Ground-state bootstrap of coupled anharmonic modes

On the whole of ℝ², with ħ = 1, H = ½(p_x² + p_y²) + V and
  V = −x² + x⁴ + 2y² + 0.25y⁴ − 2xy + y³.
Bound the ground energy E₀ on both sides.

Bounds, including derived ones, are rounded outwards (lower ones down, upper ones up). Widths, growth factors and percentages come from the printed numbers, and keep two significant digits.

The partial derivatives of V are
  V_x = 4x³ − 2x − 2y
  V_y = y³ + 3y² − 2x + 4y
Stationarity, ⟨[H, O]⟩ = 0, gives
  O = xp_x: ⟨p_x²⟩ = 4⟨x⁴⟩ − 2⟨x²⟩ − 2⟨xy⟩
  O = yp_y: ⟨p_y²⟩ = ⟨y⁴⟩ + 3⟨y³⟩ − 2⟨xy⟩ + 4⟨y²⟩
  O = p_x: 4⟨x³⟩ − 2⟨x⟩ − 2⟨y⟩ = 0
  O = p_y: ⟨y³⟩ + 3⟨y²⟩ − 2⟨x⟩ + 4⟨y⟩ = 0
So E₀ = ⟨ε⟩, with ε = 3x⁴ + 0.75y⁴ + 2.5y³ − 2x² − 4xy + 4y².

Every state has ⟨O†O⟩ ≥ 0, and the ground state also has ⟨O†[H, O]⟩ ≥ 0, as O cannot lower its energy. For O = ∂_x + W, with a polynomial W, these are ⟨P⟩ ≥ 0 and ⟨N⟩ ≥ 0, where
  P = xV_x + W² − W_x, N = ½V_xx − 2WV_x + 0.5|∇W|², and likewise in the other variables.

From below:
  O = ∂_x + 0.2 + 0.9x − 0.6y − 0.6x² − 0.1xy + 0.2y²: P₁ = 4.36x⁴ + 0.12x³y − 0.23x²y² − 0.04xy³ + 0.04y⁴ − 1.08x³ + 0.54x²y + 0.48xy² − 0.24y³ − 1.43x² − 3.12xy + 0.44y² + 1.56x − 0.14y − 0.86
  O = ∂_y + 0.5 − 0.8x + 1.8y − 0.2x² + 0.1xy + 0.5y²: P₂ = 0.04x⁴ − 0.04x³y − 0.19x²y² + 0.1xy³ + 1.25y⁴ + 0.32x³ − 0.88x²y − 0.44xy² + 4.8y³ + 0.44x² − 4.78xy + 7.74y² − 0.9x + 0.8y − 1.55
  ε − 0.5P₁ − 0.5P₂ = 0.8x⁴ − 0.04x³y + 0.21x²y² − 0.03xy³ + 0.105y⁴ + 0.38x³ + 0.17x²y − 0.02xy² + 0.22y³ − 1.505x² − 0.05xy − 0.09y² − 0.33x − 0.33y + 1.205
This equals 0.37 + vᵀGv, where the positive pivots of G's Gaussian elimination show that it is a sum of squares:
  v = (y², xy, x², y, x, 1), G = [0.105, −0.015, 0.08, 0.11, −0.014, −0.13; −0.015, 0.05, −0.02, 0.004, −0.014, 0.006; 0.08, −0.02, 0.8, 0.099, 0.19, −0.79; 0.11, 0.004, 0.099, 0.17, −0.031, −0.165; −0.014, −0.014, 0.19, −0.031, 0.075, −0.165; −0.13, 0.006, −0.79, −0.165, −0.165, 0.835], pivots ≈ 0.11, 0.048, 0.74, 0.046, 0.010, 0.018
Hence E₀ ≥ 0.37.

From above:
  O = ∂_x + 2.7x − 0.1y: N₃ = −21.6x⁴ + 0.8x³y + 16.8x² + 10.4xy − 0.4y² + 2.65
  O = ∂_y − 0.1x + 2.5y: N₄ = 0.2xy³ − 5y⁴ + 0.6xy² − 15y³ − 0.4x² + 10.8xy − 18.5y² + 3y + 5.13
  −ε − 0.15N₃ − 0.21N₄ + 0.05V_x + 0.06V_y = 0.24x⁴ − 0.12x³y − 0.042xy³ + 0.3y⁴ + 0.2x³ − 0.126xy² + 0.71y³ − 0.436x² + 0.172xy + 0.125y² − 0.22x − 0.49y − 1.4748
This equals −1.87 + vᵀGv:
  v = (y², xy, x², y, x, 1), G = [0.3, −0.021, −0.02, 0.355, −0.01, −0.16; −0.021, 0.04, −0.06, −0.053, −0.026, 0.077; −0.02, −0.06, 0.24, 0.026, 0.1, −0.25; 0.355, −0.053, 0.026, 0.445, 0.009, −0.245; −0.01, −0.026, 0.1, 0.009, 0.064, −0.11; −0.16, 0.077, −0.25, −0.245, −0.11, 0.3952], pivots ≈ 0.30, 0.039, 0.14, 0.0042, 0.022, 0.022
Hence E₀ ≤ 1.87.

Give weight 1 to x and y and weight 2 to each momentum. Both conditions, for all O up to a total weight, and stationarity, for products of two such O, form a semidefinite program in the moments. Its least and greatest ⟨H⟩ bound E₀, and its duals are checked exactly. The width between the bounds is relative to the zero-point energy, E₀ − min V ≈ 1.81.

constraints | free moments | lower | upper | width | seconds
⟨V⟩ with position moments only | 14 | −0.7501 | none | — | 0.02
weight 2, without ⟨O†[H, O]⟩ ≥ 0 | 11 | 0.48 | none | — | 0.02
weight 2 (8 operators) | 17 | 0.48 | 1.62 | 0.63 | 0.03
weight 3 (16 operators) | 35 | 1.028 | 1.21 | 0.10 | 0.1
weight 4 (30 operators) | 52 | 1.05614 | 1.0655 | 0.0052 | 0.5
weight 5 (50 operators) | 85 | 1.0564947 | 1.056516 | 1.2×10⁻⁵ | 3
weight 6 (80 operators) | 115 | 1.05649646 | 1.05649650 | 2.2×10⁻⁸ | 14

Trial states give E₀ ≤ 1.20 (Hartree product) and E₀ ≤ 1.05649648 (44 oscillator states a variable). The bootstrap's upper bound passes the first at weight 4.

With constraints left out at weight 4, each bound's distance from the opposite end of the best interval, [1.05649646, 1.05649648], grows by the factor in brackets:

restriction | lower | upper
momenta appear in no product | 1.015 (×120) | 1.53 (×53)
no product of two momenta | 1.0545 (×5.6) | 1.083 (×2.9)
⟨O†[H, O]⟩ ≥ 0 only to weight 3, stationarity kept | 1.042 (×41) | 1.21 (×17)
⟨O†O⟩ only to weight 3 | 1.0468 (×27) | 1.17 (×13)
no O of weight 4 acts on y | 1.0538 (×7.6) | 1.093 (×4.1)

The same constraints bound other means. The further columns are uncertified.

mean of | certified at weight 4 | a loose optimum at weight 2, without ⟨O†[H, O]⟩ ≥ 0 | Hartree product state
x | [−0.442, −0.422] | −0.11 | −0.54
y | [−0.526, −0.511] | −0.47 | −0.57
x² | [0.5728, 0.5825] | 0.93 | 0.57
y² | [0.673, 0.688] | 0.94 | 0.65
xy | [0.386, 0.399] | 0.61 | 0.31
x⁴ | [0.708, 0.725] | 0.90 | 0.69
p_x² | [0.912, 0.937] | 0.53 | 1.00

The covariance of x and y is in [0.153, 0.184], so they are correlated. The variance of y is at least 0.396, so the dipole sum rule makes its polarizability at least 4 × 0.396² ≥ 0.627. A Gaussian with variances 0.23 and 0.32, centred at (−0.58, −0.6), gives E₀ ≤ 1.258, above the best upper bound by 11% of the zero-point energy.